Heat-bath dynamics of the 3-state Potts chain

Each site of an infinite chain has one of the colours a, b, c. A configuration's weight has a factor 1/2 for each pair of equal neighbours and 1/2 for each a. At rate 1 each site is redrawn given all the others. Bound the generator's gap Δ in equilibrium.

All bounds are rounded outwards (lower ones down, upper ones up). The percentage width comes from the printed bounds, as does the percentage after “at least”, which is rounded down.

Minus the generator is H = Σhᵢ, with projectors hᵢ = 1 − (conditional average over site i). In each context, with a dot for that site, the odds of a:b:c are
1:8:8 in a·a
1:2:4 in a·b b·a
1:4:2 in a·c c·a
2:1:4 in b·b
1:1:1 in b·c c·b
2:4:1 in c·c

Path coupling gives Δ ≥ κ if a one-site difference between two copies always heals faster, by κ, than it spreads. The difference heals at rate 1, and spreads at the total variation by which it shifts a neighbour's law. When the site beyond is a, b, c, that is:
difference | either side | worst total
a/b | 22/119, 1/7, 5/21 | 10/21
a/c | 22/119, 5/21, 1/7 | 10/21
b/c | 2/7, 5/21, 5/21 | 4/7
So κ = 1 − 4/7 = 3/7.

H² is H plus anticommutators, and only nearby ones can be negative. They obey {hᵢ,hⱼ} ≥ −c(hᵢ + hⱼ), with c the largest canonical correlation below 1 between the two sites, given the rest. The leading cases, one for each nonzero value:
context | joint weights | c²
a··a | [[1,8,8], [8,16,32], [8,32,16]] | (14161x − 100)(49x − 4) = 0, x = 4/49
a··b | [[1,2,4], [8,4,16], [8,8,8]] | 122451x² − 9212x + 100 = 0, x = 0.0621
b··b | [[1,2,4], [2,1,4], [4,4,4]] | (49x − 1)(441x − 25) = 0, x = 25/441
b··c | [[1,4,2], [2,2,2], [4,8,2]] | 21609x² − 1519x + 25 = 0, x = (31 + √61)/882
So c ≤ 2/7: H² ≥ (1 − 2c)H gives Δ ≥ 3/7.

The transfer matrix on a, b, c is [[1,4,4], [2,2,4], [2,4,2]]/4. From (2x + 1)(8x² − 14x − 5) = 0 its top eigenvalue is (7 + √89)/8, with left vector (1, 1.804, 1.804) and right (1, 0.9021, 0.9021). Unrounded, these give P(aa) = 0.0286, P(ab) = 0.1032, P(ac) = 0.1032, P(ba) = 0.1032, P(bb) = 0.0931, P(bc) = 0.1862, P(ca) = 0.1032, P(cb) = 0.1862, P(cc) = 0.0931.

Upper bounds. A test function Σₓe^(ikx)uₓ gives Δ ≤ f/S, its Dirichlet form over its variance, per site. Below, [w] is 1 where the string w occurs and 0 elsewhere. For u = [b] − [c] at k = π, f sums probability × rate × |change|² over one direction of each move that contributes: a(b→a)a 0.02784 × 1/17 × 1; a(b→a)b 0.02512 × 1/7 × 1; a(b→a)c 0.05024 × 1/7 × 1; a(c→a)a 0.02784 × 1/17 × 1; a(c→a)b 0.05024 × 1/7 × 1; a(c→a)c 0.02512 × 1/7 × 1; a(c→b)a 0.02784 × 8/17 × 4; a(c→b)b 0.05024 × 2/7 × 4; a(c→b)c 0.02512 × 4/7 × 4; b(b→a)a 0.02512 × 1/7 × 1; b(b→a)b 0.02266 × 2/7 × 1; b(b→a)c 0.04532 × 1/3 × 1; b(c→a)a 0.05024 × 1/7 × 1; b(c→a)b 0.09064 × 2/7 × 1; b(c→a)c 0.04532 × 1/3 × 1; b(c→b)a 0.05024 × 2/7 × 4; b(c→b)b 0.09064 × 1/7 × 4; b(c→b)c 0.04532 × 1/3 × 4; c(b→a)a 0.05024 × 1/7 × 1; c(b→a)b 0.04532 × 1/3 × 1; c(b→a)c 0.09064 × 2/7 × 1; c(c→a)a 0.02512 × 1/7 × 1; c(c→a)b 0.04532 × 1/3 × 1; c(c→a)c 0.02266 × 2/7 × 1; c(c→b)a 0.02512 × 4/7 × 4; c(c→b)b 0.04532 × 1/3 × 4; c(c→b)c 0.02266 × 4/7 × 4. S is the Fourier sum of the covariances at all distances, and both come from unrounded values. The best few distinct bounds from each length of string, with k the best multiple of π/2 or π/3 for each u:
u | mean | covariance at distance 0, 1, … | k | S | f | Δ ≤
[a] | 0.235 | 0.180, −0.0266, 0.00394 | π | 0.2423 | 0.1715 | 0.708
[b] | 0.382 | 0.236, −0.0532, 0.0123 | π | 0.3749 | 0.2124 | 0.567
[a] − [b] | −0.147 | 0.596, −0.106, 0.0202 | π | 0.859 | 0.555 | 0.647
[b] − [c] | 0 | 0.765, −0.186, 0.0453 | π | 1.257 | 0.6780 | 0.540
[ab] | 0.103 | 0.0926, −0.0107, 0.00158 | π | 0.118 | 0.135 | 1.15
[bc] | 0.186 | 0.152, −0.0347, 0.00945 | π | 0.2463 | 0.2114 | 0.859
[bab] | 0.0453 | 0.0433, −0.00205, 0.00332 | π | 0.0560 | 0.0857 | 1.54
[bcb] | 0.0906 | 0.0824, −0.00822, 0.0133 | π | 0.133 | 0.145 | 1.10
Optimizing u on 2, 3, 4, 5 sites (6, 18, 54, 162 parameters, 0.1 s) gives Δ ≤ 0.5394, 0.53859, 0.53859, 0.53859 at k = π.

Lower bounds. Let εₘ be the least nonzero level of m consecutive terms with the worst fixed boundary. Terms more than 1 apart commute, so their products are ≥ 0, and ‖h‖ ≤ 1. Squaring the block and adding its translates, as Knabe did, then gives Δ ≥ (mεₘ − 1)/(m − 1). Gosset and Mozgunov's weights j(m + 1 − j) on the terms give (35/32)(ε₅ − 1/7) at m = 5. A semidefinite program also finds a γ for which H² − γH splits into positive m-term pieces and positive distant products, so Δ ≥ γ.
m | largest matrix | εₘ ≥ | that boundary | Knabe | Gosset–Mozgunov | unknowns in the program | γ | seconds
2 | 9 | 5/7 | a…a | 3/7 | 3/7 | 27 | 0.525 | 0.03
3 | 27 | 0.6427 | a…a | 0.464 | 0.475 | 324 | 0.53763 | 0.1
4 | 81 | 0.6077 | a…a | 0.476 | 0.485 | – | not run | 0.02
5 | 243 | 0.5883 | a…a | 0.485 | 0.487 | – | not run | 0.2

So 0.53763 ≤ Δ ≤ 0.53859, a width of 0.18% of the upper bound. The level ε₅ exceeds Δ by at least 9.2%.